Electrons at fillings 1/4, 2/5 and 3/5 of graphene's N = 1 Landau level, with Rytova–Keldysh screening

Spin-polarized electrons on the infinite plane are confined to graphene's N = 1 Landau level, with ν particles per flux quantum. Lengths are in magnetic lengths ℓ, and energies in e²/ℓ. The sheet is polarizable, with screening length 1.5. The pair potential is v(r) = ∫₀^∞ exp(−z) dz/√(r² + 2.25z²), with transform v̂(k) = 2π/(k(1 + 1.5k)). The level's form factor is F = 1 − (1/4)x, with x = k². We bound ε, the least interaction energy per particle less the uniform mean field, in this projected model.

Bounds are rounded outwards: lower ones and their terms down, and upper ones (the trial states' energies) up. Gaps and percentages come from the printed numbers.

The guiding centres Rⱼ have a structure factor s = ⟨|Σⱼ exp(ik·Rⱼ)|²⟩/N ≥ 0, averaged over angles and without the mean density's peak. Write x = k² and [f] = ∫s f exp(−x/2) dx. A particle has on average aₘ = 2ν − 2(−1)ᵐ + [Lₘ] ≥ 0 partners of relative angular momentum m, with Laguerre's Lₘ(x). The statistics make aₘ = 0 for even m. Pairs of holes can't be negative in number either, so aₘ ≥ 8 − 4/ν for odd m. With U = (1 − (1/4)x)² v̂/(4π), ε = ε₀ + [U]/2, where ε₀ = −½∫U exp(−x/2) dx = −0.26149, rounded down. Since s ≥ 0, any W ≤ U has [W] ≤ [U]. A certificate is a W whose moment the constraints bound from below. Interval arithmetic proves each inequality for all x > 0.

Those are the pair constraints. For three-fermion operators O, ⟨O†O + OO†⟩ ≥ 0 gives matrix conditions on the same unknowns. T2 is for a pair with odd m and a hole with angular momentum j about it, up to some m + j. Its diagonal is aₘ/4 + [ψ] ≥ 1, where ψ = 2(i!/(i + l)!) xˡ Lᵢ⁽ˡ⁾(x)² exp(−x/2), i = min(m, j) and l = |m − j|. T1 is for three particles, up to some total angular momentum, and starts with 3a₁ + a₃ ≥ 16 − 16/(3ν).

ν = 1/4.
W = 0.0934L₀ + 0.045L₁ + 0.0185L₂ + 0.0048L₃ = 0.1617 − 0.0964x + 0.0329x²/2 − 0.0048x³/6 ≤ U

x | 0.5 | 1 | 2 | 4 | 8 | 15
U | 0.2627 | 0.1125 | 0.0283 | 0 | 0.0337 | 0.1434
W | 0.1175 | 0.0810 | 0.0283 | −0.0119 | 0.0337 | −0.2831

So [W] = 0.1242 − 0.3234ν + 0.045a₁ + 0.0048a₃, and ε ≥ −0.26149 + 0.02167 = −0.23982.

ν = 2/5.
W = 0.0689L₀ + 0.0305L₁ + 0.0128L₂ + 0.0033L₃ = 0.1155 − 0.066x + 0.0227x²/2 − 0.0033x³/6 ≤ U

x | 0.5 | 1 | 2 | 2.8 | 4 | 7.2 | 10 | 15
U | 0.2627 | 0.1125 | 0.0283 | 0.0077 | 0 | 0.0237 | 0.0619 | 0.1434
W | 0.0853 | 0.0603 | 0.0245 | 0.0076 | −0.0021 | 0.0234 | 0.0405 | −0.1770

So [W] = 0.0122 + 0.0206a₁ + 0.0033(3a₁ + a₃ − 8/3), and ε ≥ −0.26149 + 0.00610 = −0.25539.

ν = 3/5. Use the same certificate.

So [W] ≥ 0.00813 + 0.0206(a₁ − 4/3) + 0.0033(3a₁ + a₃ − 64/9), and ε ≥ −0.26149 + 0.00406 = −0.25743.

Upper bounds come from Hartree–Fock states. Uniform occupation gives νε₀, and each density wave adds its direct energy less its exchange.

State | ν = 1/4 | ν = 2/5 | ν = 3/5
uniform occupation | −0.0653 | −0.1045 | −0.1568
stripes | −0.1960 (period 5) | −0.2168 (period 4.5) | −0.2317 (period 4.5)
triangular Wigner crystal | −0.2207 | −0.2297 | −0.2403 (of holes)
triangular crystal of 2-particle bubbles | −0.1872 | −0.2206 | −0.2342 (of holes)
triangular crystal of 3-particle bubbles | −0.1483 | −0.2043 | −0.2234 (of holes)

Optimized lower bounds follow, first from the pair constraints up to a given m, and last with one group of them left out.

Constraints | ν = 1/4 | ν = 2/5 | ν = 3/5 | Time
s ≥ 0 alone | −0.2615 | −0.2615 | −0.2615 | –
m ≤ 1 | −0.2541 | −0.2603 | −0.2607 | 0.03 s
m ≤ 3 | −0.2398 | −0.2577 | −0.2590 | 0.04 s
m ≤ 5 | −0.2378 | −0.2565 | −0.2582 | 0.04 s
m ≤ 7 | −0.2378 | −0.2565 | −0.2582 | 0.05 s
m ≤ 11 | −0.2376 | −0.2560 | −0.2578 | 0.08 s
m ≤ 15 | −0.2374 | −0.2560 | −0.2578 | 0.09 s
m ≤ 19 | −0.2373 | −0.2560 | −0.2578 | 0.1 s
pairs and T1 to 15 | −0.2373 | −0.2545 | −0.2569 | 0.2 s
pairs and T2 to 4 | −0.2373 | −0.2560 | −0.2578 | 0.1 s
pairs and T2 to 10 | −0.2364 | −0.2504 | −0.2541 | 0.3 s
pairs and T1 to 15 and T2 to 16 | −0.2342 | −0.2496 | −0.2536 | 1.5 s
m ≤ 19 without the statistics' zeros | −0.2376 | −0.2576 | −0.2589 | –
m ≤ 19 without aₘ ≥ 0 | −0.2601 | −0.2603 | −0.2578 | –
m ≤ 19 without hole pairs | – | – | −0.2607 | –

With gaps relative to the best trial state's gain over uniform occupation:
At ν = 1/4, −0.2342 ≤ ε ≤ −0.2207 (8.7%); T1 and T2 close 19% of the gap that pairs leave.
At ν = 2/5, −0.2496 ≤ ε ≤ −0.2297 (16%); T1 and T2 close 24% of the gap that pairs leave.
At ν = 3/5, −0.2536 ≤ ε ≤ −0.2403 (16%); T1 and T2 close 24% of the gap that pairs leave.

The first amplitudes at the relaxations' optima are uncertified, and 0 means under 0.0005.

m | 1 | 3 | 5 | 7
pseudopotential Vₘ | 0.361 | 0.255 | 0.206 | 0.178
ν = 1/4: aₘ with pair constraints | 0 | 0 | 0.60 | 5.27
with T1 and T2 | 0 | 0 | 2.36 | 0.90
in the best trial state | 0.06 | 0.54 | 1.42 | 1.78
ν = 2/5: aₘ with pair constraints | 0 | 2.04 | 4.31 | 0.17
with T1 and T2 | 0.08 | 2.82 | 1.95 | 0.94
in the best trial state | 0.58 | 2.01 | 2.12 | 1.28
ν = 3/5: aₘ with pair constraints | 1.33 | 2.70 | 4.20 | 1.44
with T1 and T2 | 1.39 | 3.22 | 2.64 | 1.96
in the best trial state | 1.72 | 2.67 | 2.74 | 2.19